Weighted Anderson clusters for a spin-½ Heisenberg strip with three sites, one square and three pentagons per cell

Each cell n ∈ ℤ has spins aₙ, bₙ and cₙ of length ½ (ħ = 1), and

H = Σₙ [−aₙ·bₙ − bₙ·aₙ₊₁ − aₙ·cₙ − cₙ·aₙ₊₂ + 0.75 cₙ·cₙ₊₁].

Bound the ground-state energy per cell, e, by sharing each coupling among its copies in a finite cluster, equally and then optimally.

Gaps come from the printed, rounded bounds.

If the translates of K add up to H, then e is at least K's lowest level. All bounds are verified and rounded outwards. On the consecutive sites c₁, a₂, b₂, c₂, a₃ (written c₁…a₃), equal shares give

K = −a₂·b₂ − b₂·a₃ − a₂·c₂ − c₁·a₃ + (3/4) c₁·c₂.

For total spin 3/2, with c₁ + a₂, c₁ + a₂ + b₂ and c₁ + a₂ + b₂ + c₂ of lengths (0, ½, 1), (1, ½, 1), (1, 3/2, 1) or (1, 3/2, 2), the matrix is [[−1/4, −5√3/16, −√6/4, √10/8], [−5√3/16, 3/8, 0, −√30/24], [−√6/4, 0, −9/16, √15/12], [√10/8, −√30/24, √15/12, 7/16]]. The sectors of K begin at −0.955 for total spin ½ (5 multiplets), −(7 + 2√41)/16 ≈ −1.238 for 3/2 (4) and −0.8125 for 5/2 (1). So e ≥ −1.238.

On c₁…c₃, equal shares give

K = −(1/2) (a₂·b₂ + a₃·b₃ + a₂·c₂ + a₃·c₃) − b₂·a₃ − c₁·a₃ + (3/8) (c₁·c₂ + c₂·c₃).

The sectors of K begin at −0.868 for total spin ½ (14 multiplets), −1.111 for 3/2 (14), −1.188 for 5/2 (6) and −0.8125 for 7/2 (1). So e ≥ −1.188.

The lowest multiplet has ⟨a₂·b₂⟩ = 0.221 and ⟨a₃·b₃⟩ = 0.245; ⟨a₂·c₂⟩ = 0.09 and ⟨a₃·c₃⟩ = 0.21; ⟨c₁·c₂⟩ = −0.38 and ⟨c₂·c₃⟩ = −0.50. To first order, moving part of a positive coupling to a copy with a higher mean, or of a negative coupling to a copy with a lower mean, raises the level. Optimizing and rounding gives

K = −a₂·b₂ − b₂·a₃ − a₂·c₂ − c₁·a₃ + 0.5 c₁·c₂ + 0.25 c₂·c₃.

The sectors of K begin at −1.123 for total spin ½, −1.1294 for 3/2, −1.1294 for 5/2 and −0.8125 for 7/2. So e ≥ −1.130. These shares leave b₃ out altogether. This cluster's −1.129 in the table below uses the shares before rounding.

Matrix-product states of bond dimension χ give e ≤ −1.026 (χ = 2), −1.041 (χ = 4), −1.044 (χ = 8) and −1.045 (χ = 32 to 48). For 12 of the 25 clusters tried, picked by their results, the table has the lower bound with equal shares, that level's total spin, and the bound with optimized shares. A gap is the distance to −1.045 as a fraction of |e| ≈ 1.045.

cluster | spins | states | equal shares | total spin | gap | optimized | gap | time
c₁…a₃ | 5 | 32 | −1.238 | 3/2 | 18% | −1.238 | 18% | 0.01 s
b₁…a₃ | 6 | 64 | −1.249 | 2 | 20% | −1.238 | 18% | 0.02 s
c₁…c₃ | 7 | 128 | −1.188 | 5/2 | 14% | −1.129 | 8.0% | 0.04 s
c₁…a₄ | 8 | 256 | −1.111 | 3 | 6.3% | −1.101 | 5.4% | 0.07 s
b₁…a₄ | 9 | 512 | −1.114 | 7/2 | 6.6% | −1.101 | 5.4% | 0.1 s
c₁…c₄ | 10 | 1024 | −1.128 | 3 | 7.9% | −1.086 | 3.9% | 0.2 s
a₁…b₄ | 11 | 2048 | −1.127 | 9/2 | 7.8% | −1.096 | 4.9% | 0.4 s
b₁…c₄ | 11 | 2048 | −1.140 | 7/2 | 9.1% | −1.086 | 3.9% | 0.9 s
c₁…a₅ | 11 | 2048 | −1.099 | 7/2 | 5.2% | −1.081 | 3.4% | 0.8 s
b₁…a₅ | 12 | 4096 | −1.108 | 4 | 6.0% | −1.081 | 3.4% | 3 s
c₁…c₅ | 13 | 8192 | −1.109 | 9/2 | 6.1% | −1.073 | 2.7% | 3 s
c₁…a₆ | 14 | 16384 | −1.084 | 5 | 3.7% | −1.068 | 2.2% | 26 s

So −1.068 ≤ e ≤ −1.045. The lower bound comes from the row c₁…a₆, whose shares are listed below. Optimized, c₁…a₅ already beats the −1.084 of 14 spins with equal shares. On c₁…a₅ optimizing gains 0.018. With the rest kept equal, reweighting aₙ·bₙ, bₙ·aₙ₊₁, aₙ·cₙ and cₙ·aₙ₊₂ alone recovers 27% of the unrounded gain; cₙ·cₙ₊₁ alone, 92% (separate gains need not add up).

On c₁…a₆, the rounded shares below, listed from left to right, prove e ≥ −1.068. At the optimum, some state of the lowest level gives all copies of a term one mean. The means are uncertified.

term | copies' means at equal shares | new shares | common mean at the optimum | trial state
aₙ·bₙ | 0.23, 0.22, 0.22, 0.23 | −0.07, −0.43, −0.44, −0.06 | 0.221 | 0.214
bₙ·aₙ₊₁ | 0.23, 0.22, 0.22, 0.23 | −0.06, −0.44, −0.43, −0.07 | 0.221 | 0.214
aₙ·cₙ | 0.16, 0.20, 0.16, 0.18 | −0.15, −0.38, −0.38, −0.09 | 0.181 | 0.181
cₙ·aₙ₊₂ | 0.18, 0.16, 0.20, 0.16 | −0.09, −0.38, −0.38, −0.15 | 0.181 | 0.181
cₙ·cₙ₊₁ | −0.47, −0.29, −0.29, −0.47 | 0.11, 0.26, 0.27, 0.11 | −0.354 | −0.341

Periodic rings have the uncertified energies per cell −0.8949 for 3 cells (above [−1.068, −1.045]), −1.0747 for 4 (below) and −0.9963 for 5 (above).

With coupling J on cₙ·cₙ₊₁, the cluster c₁…c₃ has these rounded best shares. The upper bounds use χ ≤ 16.

J | equal-share bound | shares of aₙ·bₙ | aₙ·cₙ | cₙ·cₙ₊₁ | e ≥ | e ≤
0.375 | −1.031 | −1, 0 | −1, 0 | 0.3, 0.075 | −0.985 | −0.940
1.125 | −1.357 | −1, 0 | −1, 0 | 0.7, 0.425 | −1.289 | −1.181
1.5 | −1.532 | −1, 0 | −1, 0 | 0.9, 0.6 | −1.461 | −1.327
2.25 | −1.890 | −1, 0 | −1, 0 | 1.25, 1 | −1.812 | −1.633